Bound states of a waveguide dead end with one lead

· · · A ·
· · B C D
· E F G ·
H I · · ·
↓ · · · ·

A to I are unit squares. The arrow continues its row or column to infinity. With hard walls, bound the eigenvalues λₙ of −∇² below the continuum.

Bounds are rounded outwards (lower ones down, upper ones up). Gaps and binding energies come from the printed numbers.

The lead is 1 wide, so the continuum's edge is π² = 9.869604. Hersch's method gives each shared border its own number p, and adds p∫ψ² over that border to the energy on one side and −p∫ψ² on the other, which changes nothing in total. Each piece then separates into intervals with these Robin coefficients at their ends (∞ at walls), and λ₁ is at least the lowest piece's level. The table gives each interval's two coefficients and its ground state, with rounded constants and coordinates measured within the piece, and adds up the exact levels, each rounded down.

piece | x ends: ground state | y ends: ground state | level ≥
A | (∞, ∞): sin(πx) | (−2.5, ∞): sinh(2.46(1−y)) | 9.86 − 6.08 = 3.78
B | (∞, −0.3): sin(1.35x) | (−0.2, ∞): sin(1.43(1−y)) | 1.82 + 2.05 = 3.87
C | (0.3, 2.5): sin(1.31(1−x) + 0.48) | (0.5, 2.5): sin(1.40(1−y) + 0.51) | 1.72 + 1.96 = 3.68
D | (−2.5, ∞): sinh(2.46(1−x)) | (∞, ∞): sin(πy) | −6.08 + 9.86 = 3.78
E | (∞, −1.2): sinh(0.790x) | (1.3, ∞): sin(2.12(1−y)) | −0.63 + 4.49 = 3.86
F | (1.2, 0): cos(0.918(1−x)) | (∞, 0.2): sin(1.69y) | 0.84 + 2.85 = 3.69
G | (0, ∞): cos(πx/2) | (∞, −0.5): sin(1.17y) | 2.46 + 1.35 = 3.81
H | (∞, −1.5): sinh(1.29x) | (2.47, ∞): sin(2.38(1−y)) | −1.66 + 5.64 = 3.98
I | (1.5, ∞): sin(2.17(1−x)) | (∞, −1.3): sinh(0.978y) | 4.72 − 0.96 = 3.76

The lead at H, with p = −2.47, has π² − 2.47² ≥ 3.76. So λ₁ ≥ 3.68.

Cutting off a lead 1.5 widths down with a Robin wall of coefficient κ leaves a tail that costs at least its threshold minus κ². So λₙ is at least the smaller of that and the cut region's n-th level, which finite elements bound by Lehmann–Goerisch. The same functions, with tails that decay at the rate κ, give upper bounds. Binding is the edge minus the upper bound.

n | κ | lower | upper | binding/edge | gap/binding
1 | 2.385 | 4.17799 | 4.17802 | 57.7% | 0.00053%
2 | 1.439 | 7.79585 | 7.79637 | 21.0% | 0.025%
3 | 1.112 | 8.63100 | 8.63123 | 12.5% | 0.019%

Neumann cuts at the arrows' tails leave level 4 at or above 10.29, so exactly three levels lie below the edge. The maps give the trial probabilities in percent (uncertified), with the sign of ψ, or ± where both signs matter.

n = 1, with under 1% in the lead:
 ·  ·  ·  1  ·
 ·  · 21 34  1
 ·  1 22 20  ·
<1 <1  ·  ·  ·

n = 2, with 2% in the lead:
  ·   ·   ·  −3   ·
  ·   ·  ±2 −20  −4
  · +22 +21  ±1   ·
 +8 +17   ·   ·   ·

n = 3, with 9% in the lead:
  ·   ·   ·  +4   ·
  ·   ·  −3 +18  +4
  ·  +3 −11  ±2   ·
+25 +21   ·   ·   ·